Order of two Bloch levels at M in a simple cubic lattice with space group Pm3̄n

A particle in the infinite continuum has H = −∇² + V, with

V = 1.5 C₁ − C₂
C₁ = cos 2x cos y − cos 2x cos z + cyclic
C₂ = cos 3x cos y + cos 3x cos z + cyclic

Lengths are in units of a/2π and energies of (2πħ/a)²/2m, for a cube of side a. Reciprocal vectors G = (h, j, l) have integer entries, and |G|² = h² + j² + l².

At Bloch vector k = (1/2, 1/2, 0), sector A is even under (x, y, z) → (−x, y, z) and (x, y, −z), and odd under (y + π, x + π, z + π). Sector B is even under (−y + π, −x + π, z + π) and (x, y, −z), and odd under (−x, y, z). Bound their lowest levels, E_A and E_B, and Δ = E_B − E_A. “+ cyclic” adds the two images, under x → y → z → x, of all the terms before it in its sum.

Bounds are rounded outwards (lower ones down, upper ones up), and each term in a sum's upper bound is rounded up. Percentages, and bounds on Δ for this V, come from the printed numbers.

Term by term V ≥ −(1.5×6 + 1×6) = −15, and subdividing the cell proves V ≥ v = −6.01.

Sector A has symmetrized waves of kinetic energy 0.5, 2.5, 3.5, …, of which 13 are needed.

function | kinetic energy t | mean square
f₁ = cos(x/2) sin(y/2) | 0.5 | 1/4
f₂ = cos(3x/2) sin(y/2) − cos(x/2) sin(3y/2) | 2.5 | 1/2
f₃ = cos(3x/2) sin(y/2) cos z + cos(x/2) sin(3y/2) cos z | 3.5 | 1/4
f₄ = cos(3x/2) sin(3y/2) | 4.5 | 1/4
f₅ = cos(x/2) sin(y/2) cos 2z | 4.5 | 1/8
f₆ = cos(5x/2) sin(y/2) + cos(x/2) sin(5y/2) | 6.5 | 1/2
f₇ = cos(3x/2) sin(y/2) cos 2z − cos(x/2) sin(3y/2) cos 2z | 6.5 | 1/4
f₈ = cos(5x/2) sin(y/2) cos z − cos(x/2) sin(5y/2) cos z | 7.5 | 1/4
f₉ = cos(5x/2) sin(3y/2) − cos(3x/2) sin(5y/2) | 8.5 | 1/2
f₁₀ = cos(3x/2) sin(y/2) cos 3z + cos(x/2) sin(3y/2) cos 3z | 11.5 | 1/4
f₁₁ = cos(7x/2) sin(y/2) − cos(x/2) sin(7y/2) | 12.5 | 1/2
f₁₂ = cos(7x/2) sin(y/2) cos z + cos(x/2) sin(7y/2) cos z | 13.5 | 1/4
f₁₃ = cos(7x/2) sin(3y/2) + cos(3x/2) sin(7y/2) | 14.5 | 1/2

C₁f₁ = −(1/4) f₂ − (1/2) f₃ + (1/2) f₄ + f₅ − (1/4) f₆ + (1/2) f₇ − (1/2) f₈ + (1/4) f₉
C₂f₁ = −(1/4) f₆ + (1/2) f₈ + (1/4) f₉ + (1/2) f₁₀ − (1/4) f₁₁ + (1/2) f₁₂ + (1/4) f₁₃
Vf₁ = −0.375 f₂ − 0.75 f₃ + 0.75 f₄ + 1.5 f₅ − 0.125 f₆ + 0.75 f₇ − 1.25 f₈ + 0.125 f₉ − 0.5 f₁₀ + 0.25 f₁₁ − 0.5 f₁₂ − 0.25 f₁₃

So f₁ has energy θ = 0.5, and squared couplings (after normalization) w₂ = 0.375²×2 = 0.28125, w₃ = 0.75² = 0.5625, w₄ = 0.75² = 0.5625, w₅ = 1.5²/2 = 1.125, w₆ = 0.125²×2 = 0.03125, w₇ = 0.75² = 0.5625, w₈ = 1.25² = 1.5625, w₉ = 0.125²×2 = 0.03125, w₁₀ = 0.5² = 0.25, w₁₁ = 0.25²×2 = 0.125, w₁₂ = 0.5² = 0.25 and w₁₃ = 0.25²×2 = 0.125. W = V − v is nonnegative with mean 6.01 in f₁, so Cauchy–Schwarz gives W ≥ |Wf₁⟩⟨Wf₁|/⟨f₁, Wf₁⟩ (Aronszajn). This rank-one term lifts the lowest level of −∇² + v from −5.51 to at least E, for any E between that and the next level, −3.51, at which Σ w/(t + v − E) ≤ 6.01²/(E + 5.51) − 6.01. At E = −3.54 the left side is 0.28125/0.03 + 0.5625/1.03 + 1.6875/2.03 + 0.59375/4.03 + 1.5625/5.03 + 0.03125/6.03 + 0.25/9.03 + 0.125/10.03 + 0.25/11.03 + 0.125/12.03 ≤ 9.375 + 0.547 + 0.832 + 0.148 + 0.311 + 0.006 + 0.028 + 0.013 + 0.023 + 0.011 = 11.294 and the right is at least 12.325, so E_A ≥ −3.54. V averages 0 in f₅, so f₁ + u f₅ has energy (0.5 + 1.5 u + 2.25 u²)/(1 + 0.5 u²), and u = −0.35 gives E_A ≤ 0.24.

Sector B starts at t = 0.5, 2.5, 3.5, …, of which 13 are needed.

function | t | mean square
g₁ = sin(x/2) cos(y/2) | 0.5 | 1/4
g₂ = sin(3x/2) cos(y/2) − sin(x/2) cos(3y/2) | 2.5 | 1/2
g₃ = sin(3x/2) cos(y/2) cos z + sin(x/2) cos(3y/2) cos z | 3.5 | 1/4
g₄ = sin(3x/2) cos(3y/2) | 4.5 | 1/4
g₅ = sin(x/2) cos(y/2) cos 2z | 4.5 | 1/8
g₆ = sin(5x/2) cos(y/2) + sin(x/2) cos(5y/2) | 6.5 | 1/2
g₇ = sin(3x/2) cos(y/2) cos 2z − sin(x/2) cos(3y/2) cos 2z | 6.5 | 1/4
g₈ = sin(5x/2) cos(y/2) cos z − sin(x/2) cos(5y/2) cos z | 7.5 | 1/4
g₉ = sin(5x/2) cos(3y/2) − sin(3x/2) cos(5y/2) | 8.5 | 1/2
g₁₀ = sin(3x/2) cos(y/2) cos 3z + sin(x/2) cos(3y/2) cos 3z | 11.5 | 1/4
g₁₁ = sin(7x/2) cos(y/2) − sin(x/2) cos(7y/2) | 12.5 | 1/2
g₁₂ = sin(7x/2) cos(y/2) cos z + sin(x/2) cos(7y/2) cos z | 13.5 | 1/4
g₁₃ = sin(7x/2) cos(3y/2) + sin(3x/2) cos(7y/2) | 14.5 | 1/2

C₁g₁ = −(1/4) g₂ + (1/2) g₃ − (1/2) g₄ − g₅ + (1/4) g₆ + (1/2) g₇ − (1/2) g₈ + (1/4) g₉
C₂g₁ = −(1/4) g₆ − (1/2) g₈ − (1/4) g₉ + (1/2) g₁₀ + (1/4) g₁₁ + (1/2) g₁₂ + (1/4) g₁₃
Vg₁ = −0.375 g₂ + 0.75 g₃ − 0.75 g₄ − 1.5 g₅ + 0.625 g₆ + 0.75 g₇ − 0.25 g₈ + 0.625 g₉ − 0.5 g₁₀ − 0.25 g₁₁ − 0.5 g₁₂ − 0.25 g₁₃

Here θ = 0.5, and w₂ = 0.375²×2 = 0.28125, w₃ = 0.75² = 0.5625, w₄ = 0.75² = 0.5625, w₅ = 1.5²/2 = 1.125, w₆ = 0.625²×2 = 0.78125, w₇ = 0.75² = 0.5625, w₈ = 0.25² = 0.0625, w₉ = 0.625²×2 = 0.78125, w₁₀ = 0.5² = 0.25, w₁₁ = 0.25²×2 = 0.125, w₁₂ = 0.5² = 0.25 and w₁₃ = 0.25²×2 = 0.125. Now W has mean 6.01, and E = −3.54 lies between −5.51 and −3.51. The sum is 0.28125/0.03 + 0.5625/1.03 + 1.6875/2.03 + 1.34375/4.03 + 0.0625/5.03 + 0.78125/6.03 + 0.25/9.03 + 0.125/10.03 + 0.25/11.03 + 0.125/12.03 ≤ 9.375 + 0.547 + 0.832 + 0.334 + 0.013 + 0.130 + 0.028 + 0.013 + 0.023 + 0.011 = 11.306, against 6.01²/1.97 − 6.01 ≥ 12.325, so E_B ≥ −3.54. V averages 0 in g₅, so g₁ + u g₅ has energy (0.5 − 1.5 u + 2.25 u²)/(1 + 0.5 u²), and u = 0.35 gives E_B ≤ 0.24.

So far −3.78 ≤ Δ ≤ 3.78, which leaves the order open. Now let P project on a sector's n functions of least kinetic energy, listed above or not. Ritz's upper bound ignores the rest. Schur's lower bound keeps the couplings to them, but lowers V to −6.01 among them. Aronszajn's lowers W = V + 6.01 ≥ 0 to WP(PWP)⁻¹PW, and also bounds the second level, which Temple's inequality needs.

sector | n | Ritz (upper) | Schur | Aronszajn | Temple | (upper − best lower)/splitting | time
A | 1 | 0.50 | −3.64 | −3.54 | no bound | 2.2×10⁴% | 6 ms
A | 3 | 0.19 | −2.50 | −2.03 | no bound | 1.2×10⁴% | 5 ms
A | 7 | −0.32 | −0.80 | −0.75 | −1.74 | 2313% | 4 ms
A | 16 | −0.451 | −0.515 | −0.513 | −0.755 | 333% | 7 ms
A | 37 | −0.4892 | −0.4909 | −0.4909 | −0.5062 | 9.1% | 10 ms
A | 84 | −0.490487 | −0.490508 | −0.490508 | −0.490896 | 0.11% | 22 ms
A | 185 | −0.49050534 | −0.49050538 | −0.49050538 | −0.49050620 | 0.00022% | 76 ms
B | 1 | 0.50 | −3.64 | −3.54 | no bound | 2.2×10⁴% | 4 ms
B | 3 | 0.15 | −2.55 | −2.07 | no bound | 1.2×10⁴% | 4 ms
B | 7 | −0.28 | −0.76 | −0.70 | −1.53 | 2259% | 5 ms
B | 16 | −0.435 | −0.495 | −0.493 | −0.653 | 312% | 7 ms
B | 37 | −0.4705 | −0.4723 | −0.4723 | −0.4849 | 9.7% | 11 ms
B | 84 | −0.471892 | −0.471917 | −0.471917 | −0.472245 | 0.13% | 26 ms
B | 185 | −0.47191357 | −0.47191360 | −0.47191361 | −0.47191428 | 0.00016% | 94 ms

Hence 0.01859174 ≤ Δ ≤ 0.01859181, and A is lower. Among all the levels at this k (uncertified), E_A is band 1 and E_B is band 2.

First-order perturbation theory gives Δ = 0, missing the splitting. Second order gives 0.5 − 0.28125/2 − 0.5625/3 − 1.6875/4 − 0.59375/6 − 1.5625/7 − 0.03125/8 − 0.25/11 − 0.125/12 − 0.25/13 − 0.125/14 ≈ −0.6374 for A, which is provably too low, by about 790% of |Δ|. For B it gives 0.5 − 0.28125/2 − 0.5625/3 − 1.6875/4 − 1.34375/6 − 0.0625/7 − 0.78125/8 − 0.25/11 − 0.125/12 − 0.25/13 − 0.125/14 ≈ −0.6418, which is provably too low, by about 914% of |Δ|.

By Hellmann–Feynman, ⟨C⟩ is a level's slope in that term's amplitude. Every term has mean 0 in f₁ and g₁. The means in the converged states are uncertified, and the last column is proved.

term | mean in state A | in state B | Δ without the term
C₁ | −1.21 | −1.20 | [−0.000001, 0.000001]
C₂ | 0.01 | 0.002 | [0.0258, 0.0259]